Barta bounds for the 6fφ level of FO¹⁶⁺ at R = 0.8

An electron in ℝ³ has H = −½Δ − 9/r_A − 8/r_B in atomic units, with A and B fixed 0.8 apart. With ξ = (r_A+r_B)/0.8 and η = (r_B−r_A)/0.8, 6fφ is ρ³e^(3iφ)f(ξ)g(η), in cylindrical ρ and φ, where f has 2 nodes and g has no node. We enclose its energy E without any integral.

Bounds are rounded outwards (lower ones down, upper ones up). Gaps come from the printed bounds.

For E = −(25/8)p², 2r_Ar_B(H−E) acts on fg as the sum of
X = −(ξ²−1)∂² − 8ξ∂ + p²(ξ²−1) − 13.6ξ and Y = −(1−η²)∂² + 8η∂ + p²(1−η²) − 0.8η.
X's third eigenvalue α and Y's lowest β grow with p and cancel at 6fφ, so α + β ≥ 0 at some p proves E ≥ −(25/8)p². Barta's inequality, applied between the nodes, keeps them within the ranges of Xf/f and Yg/g for trial functions with the right numbers of nodes. These ratios have poles unless Xf and Yg vanish at the nodes.

From below, take p = 1.09, t = (ξ−1)/(ξ+1) in [0,1), and f = (ξ+1)^(2.24) e^(−1.09ξ)h(t). Then Xf/f has the term (2.18×6.24 − 13.6)ξ ≥ 0.0032, and the rest is −13.8432 − 11.7376t − [t(1−t)²h″ + (4 − 1.88t − 6.48t²)h′]/h. Put h = (t−0.524)(t−0.713)exp(∫v dt) with v ≈ 0.0178 + 0.1326t, which makes Xf vanish at 0.524 and 0.713. That makes the rest
−0.6707 − 1.3913t + 1.2877t² + 0.1878t³ + 0.0305t⁴ − 0.0176t⁵,
whose turning and end values are −0.6707 at t = 0, −1.0199 at 0.49 and −0.5736 at 1. Adding the ξ term's 0.0032, α ≥ −1.017.
Put g = exp(∫v dη) with v = 0.1 + 0.13η. Then Yg/g = 1.1881 − 0.8η − 1.1881η² − (1−η²)(0.14 + 0.026η + 0.0169η²) + 8η(0.1 + 0.13η)
= 1.0481 − 0.026η − 0.025η² + 0.026η³ + 0.0169η⁴,
whose turning and end values are 1.0400 at η = −1, 1.0533 at −0.37, 1.0306 at 0.70 and 1.0400 at 1. So β ≥ 1.030, α + β ≥ 0.013, and E ≥ −(25/8)(1.09)² ≥ −3.713. Here and below, coefficients are shown rounded, but each step and value uses the exact ones.

From above, take p = 1.087, and f = (ξ+1)^(2.255) e^(−1.087ξ)h(t). Then Xf/f has the term (2.174×6.255 − 13.6)ξ ≤ −0.00163, and the rest is −13.9224 − 11.8500t − [t(1−t)²h″ + (4 − 1.838t − 6.51t²)h′]/h. Put h = (t−0.5255)(t−0.7139)exp(∫v dt) with v = ℓ + (t−0.5255)(t−0.7139)(0.004), where ℓ ≈ 0.0836 − 0.0013t has the least degree that makes Xf vanish at 0.5255 and 0.7139. That makes the rest
−1.0480 − 0.1772t + 0.1440t² + 0.0259t³ + 0.0046t⁴ − 0.0008t⁵ + (8×10⁻⁵)t⁶ − (2×10⁻⁵)t⁷,
whose turning and end values are −1.0480 at t = 0, −1.0972 at 0.53 and −1.0514 at 1. Adding the ξ term's −0.00163, α ≤ −1.049.
Put g = exp(∫v dη) with v = 0.102 + 0.128η. Then Yg/g = 1.1816 − 0.8η − 1.1816η² − (1−η²)(0.1384 + 0.0261η + 0.0164η²) + 8η(0.102 + 0.128η)
= 1.0432 − 0.0101η − 0.0355η² + 0.0261η³ + 0.0164η⁴,
whose turning and end values are 1.0080 at η = −1, 1.0438 at −0.13, 1.0316 at 0.69 and 1.0400 at 1. So β ≤ 1.044, α + β ≤ −0.005, and E ≤ −(25/8)(1.087)² ≤ −3.6924.

At p = 1.09, α's floor −1.017 becomes −2.98 with the node 0.524 at 0.514, −13.06 with the node 0.524 at 0.534, −22.47 with the node 0.713 at 0.703 and −5.32 with the node 0.713 at 0.723. At p = 1.09, β's floor 1.030 becomes 0.24 without the coefficient 0.1 and 0.00 without the coefficient 0.13. Without (ξ+1)^(2.24), Xf/f would fall like −4.88ξ and give no bound.

Tuning p, the nodes and the polynomials in the two exponents, of the listed degrees in t and η, gives these bounds on E. It starts from a fit to the finite-difference results below. The slack is how far the floors lie under α and β at the true p.
degrees | lower | upper | gap/(−E) | slack under α, β | time
2, 0 | −3.95 | −3.66 | 7.8% | 0.0006, 2 | 70 ms
2, 1 | −3.84 | −3.68 | 4.3% | 0.0006, 1 | 80 ms
3, 2 | −3.69944 | −3.69876 | 0.018% | 7×10⁻⁶, 0.002 | 90 ms
3, 3 | −3.69928 | −3.69906 | 0.0059% | 7×10⁻⁶, 0.0003 | 80 ms
4, 4 | −3.6992379 | −3.6992338 | 0.00011% | <10⁻⁶, 2×10⁻⁵ | 0.1 s

Finite differences, uncertified, give E ≈ −3.69924 and α = −β ≈ −1.042, with f vanishing at t ≈ 0.525 and 0.713. At degree 2, the best Yg/g touches its floor at −0.92 (weight 0.11) and 0.15 (weight 0.89), the weights being the Lagrange multipliers of the search for the highest floor. As a distribution these have ⟨η⟩ = 0.03 and ⟨η²⟩ = 0.11, against the true 0.02 and 0.11.